Critical couplings of the tail 1/r³ with interior 3, from Birman–Schwinger traces

In the continuum in three dimensions, H = −∇² − g v(r) (ħ = 1, mass ½), with v(r) = 3 for r < 1 and v(r) = 1/r³ beyond. Bound states with ℓ = 0 appear at couplings g₁ < g₂ < …. Bound the first two from the sums Tₙ = Σⱼ gⱼ⁻ⁿ, then repeat for ℓ = 1 and for ℓ = 2.

Bounds are rounded outwards (lower ones down, upper ones up). Percentages come from the printed numbers.

At zero energy and r < 1 the radial function is f, with f″ + 2f′/r = −g v f and f(0) = 1, and for r > 1 the decaying radial function is h/r, with h″ = −g v h and h(∞) = 1. They match when the Jost function D(g) = f h + (f′h − f h′), at r = 1, vanishes. In f = Σ(−g)ⁿfₙ and h = Σ(−g)ⁿhₙ, each order multiplies by v and then turns r^p into r^(p+2)/((p + 2)(p + 3)) inside, and r^(−p) into r^(2−p)/((p − 2)(p − 1)) outside. With D = Σ(−g)ⁿdₙ:

f₁ = r²/2 and h₁ = 1/(2r), so at r = 1, f₁ = 1/2, f₁′ = 1, h₁′ = −1/2
d₁ = 3/2 + 1 = 5/2 = 2.5
f₂ = 3r⁴/40 and h₂ = 1/(12r²), so at r = 1, f₂ = 3/40, f₂′ = 3/10, h₂′ = −1/6
d₂ = 3/8 + 1 + 1/4 = 13/8 = 1.625
f₃ = 3r⁶/560 and h₃ = 1/(144r³), so at r = 1, f₃ = 3/560, f₃′ = 9/280, h₃′ = −1/48
d₃ = 3/80 + 9/40 + 5/24 + 1/36 = 359/720 ≈ 0.4986111
d₄ = 517/5760, d₅ = 859/80640, d₆ = 143267/159667200

Decimals are shown rounded, and later steps use unrounded values. D is the determinant Π(1 − g/gⱼ) of a positive kernel, so T₁ = d₁, T₂ = d₁T₁ − 2d₂, and so on by Newton's identities:

T₂ = 25/4 − 13/4 = 3
T₃ = 15/2 − 65/16 + 359/240 = 74/15 ≈ 4.933333
T₄ = 37/3 − 39/8 + 359/288 − 517/1440 = 2003/240 ≈ 8.345833
T₅ ≈ 14.17262, T₆ ≈ 24.08136

Positivity means Tₙ^(−1/n) < g₁ < Tₙ₋₁/Tₙ. By Bonferroni's inequalities, the first zero of D cut off at order n is a lower bound for odd n and an upper one for even n. A validated node count gives 0.58846601 < g₁ < 0.58846602, and brackets give each printed bound's relative error, from the middle of that interval.

n | Tₙ^(−1/n) | Tₙ₋₁/Tₙ | zero at order n
1 | 0.400 (32%) | none | 0.400 (32%)
2 | 0.577 (1.9%) | 0.834 (42%) | none
3 | 0.5874 (0.18%) | 0.609 (3.5%) | 0.5794 (1.5%)
4 | 0.58834 (0.021%) | 0.5912 (0.46%) | 0.58916 (0.12%)
5 | 0.588450 (0.0027%) | 0.58888 (0.070%) | 0.588431 (0.0060%)
6 | 0.5884639 (0.00036%) | 0.588531 (0.011%) | 0.5884674 (0.00024%)

Four traces also define a 2×2 Ritz problem, (T₁ − gT₂)(T₃ − gT₄) = (T₂ − gT₃)², or g² − (43665/5038)g + 12000/2519 = 0. Its roots G₁ ≈ 0.58977 and G₂ ≈ 8.0774 give g₁ ≤ 0.5898, 2.0 times closer than T₃/T₄, and g₂ ≤ 8.08. Taking G₂⁻⁴ ≈ 0.000235 out of T₄ raises that trace's bound from 0.5883456 to g₁ ≥ 0.5883498, which removes 3.5% of its error. Taking G₁⁻² ≈ 2.8750 out of T₂ gives g₂ ≥ 2.82, which is 20% below the node count's g₂ ≈ 3.5387.

For ℓ = 1, the divisors are (p + 2)(p + 5) and (p − 2)(p + 1), and D = f h + (f′h − f h′)/3:
f₁ = 3r²/10 and h₁ = 1/(4r), so at r = 1, f₁ = 3/10, f₁′ = 3/5, h₁′ = −1/4
d₁ = 1/2 + 1/3 = 5/6 ≈ 0.8333333
f₂ = 9r⁴/280 and h₂ = 1/(40r²), so at r = 1, f₂ = 9/280, f₂′ = 9/70, h₂′ = −1/20
d₂ = 3/40 + 3/20 + 1/24 = 4/15 ≈ 0.2666667
f₃ = r⁶/560 and h₃ = 1/(720r³), so at r = 1, f₃ = 1/560, f₃′ = 3/280, h₃′ = −1/240
d₃ = 3/560 + 3/140 + 7/400 + 1/360 = 593/12600 ≈ 0.04706349
d₄ = 647/120960
T₂ = 25/36 − 8/15 = 29/180 ≈ 0.1611111
T₃ = 29/216 − 2/9 + 593/4200 = 503/9450 ≈ 0.05322751
T₄ = 503/11340 − 29/675 + 593/15120 − 647/30240 = 8717/453600 ≈ 0.01921737
Then g² − (7086030/250489)g + 69.96954 = 0, so 2.6858 ≤ g₁ ≤ 2.739 and, from T₃, 6.04 ≤ g₂ ≤ 25.6.

For ℓ = 2, the divisors are (p + 2)(p + 7) and (p − 2)(p + 3), and D = f h + (f′h − f h′)/5:
f₁ = 3r²/14 and h₁ = 1/(6r), so at r = 1, f₁ = 3/14, f₁′ = 3/7, h₁′ = −1/6
d₁ = 3/10 + 1/5 = 1/2 = 0.5
f₂ = r⁴/56 and h₂ = 1/(84r²), so at r = 1, f₂ = 1/56, f₂′ = 1/14, h₂′ = −1/42
d₂ = 9/280 + 2/35 + 1/60 = 89/840 ≈ 0.1059524
f₃ = r⁶/1232 and h₃ = 1/(2016r³), so at r = 1, f₃ = 1/1232, f₃′ = 3/616, h₃′ = −1/672
d₃ = 1/560 + 1/168 + 9/1960 + 1/1260 = 463/35280 ≈ 0.01312358
d₄ = 1693/1552320
T₂ = 1/4 − 89/420 = 4/105 ≈ 0.03809524
T₃ = 2/105 − 89/1680 + 463/11760 = 4/735 ≈ 0.005442177
T₄ = 2/735 − 89/22050 + 463/70560 − 1693/388080 = 3431/3880800 ≈ 0.0008840961
Then g² − (1339065/23176)g + 905520/2897 = 0, so 5.799 ≤ g₁ ≤ 6.05 and, from T₃, 10.3 ≤ g₂ ≤ 51.8.

In these two cases node counts give g₁ ≈ 2.6929 and 5.8376, and g₂ ≈ 8.7876 and 15.463, so g₂/g₁ goes from 6.01 to 3.26 and 2.65. Bargmann's 1/T₁ now falls short of g₁ by 55% and 66%, and T₂^(−1/2) by 7.5% and 12%. These intervals don't order the second ℓ = 0 level and the first ℓ = 2 level, which the node count puts at g ≈ 3.5387 and 5.8376.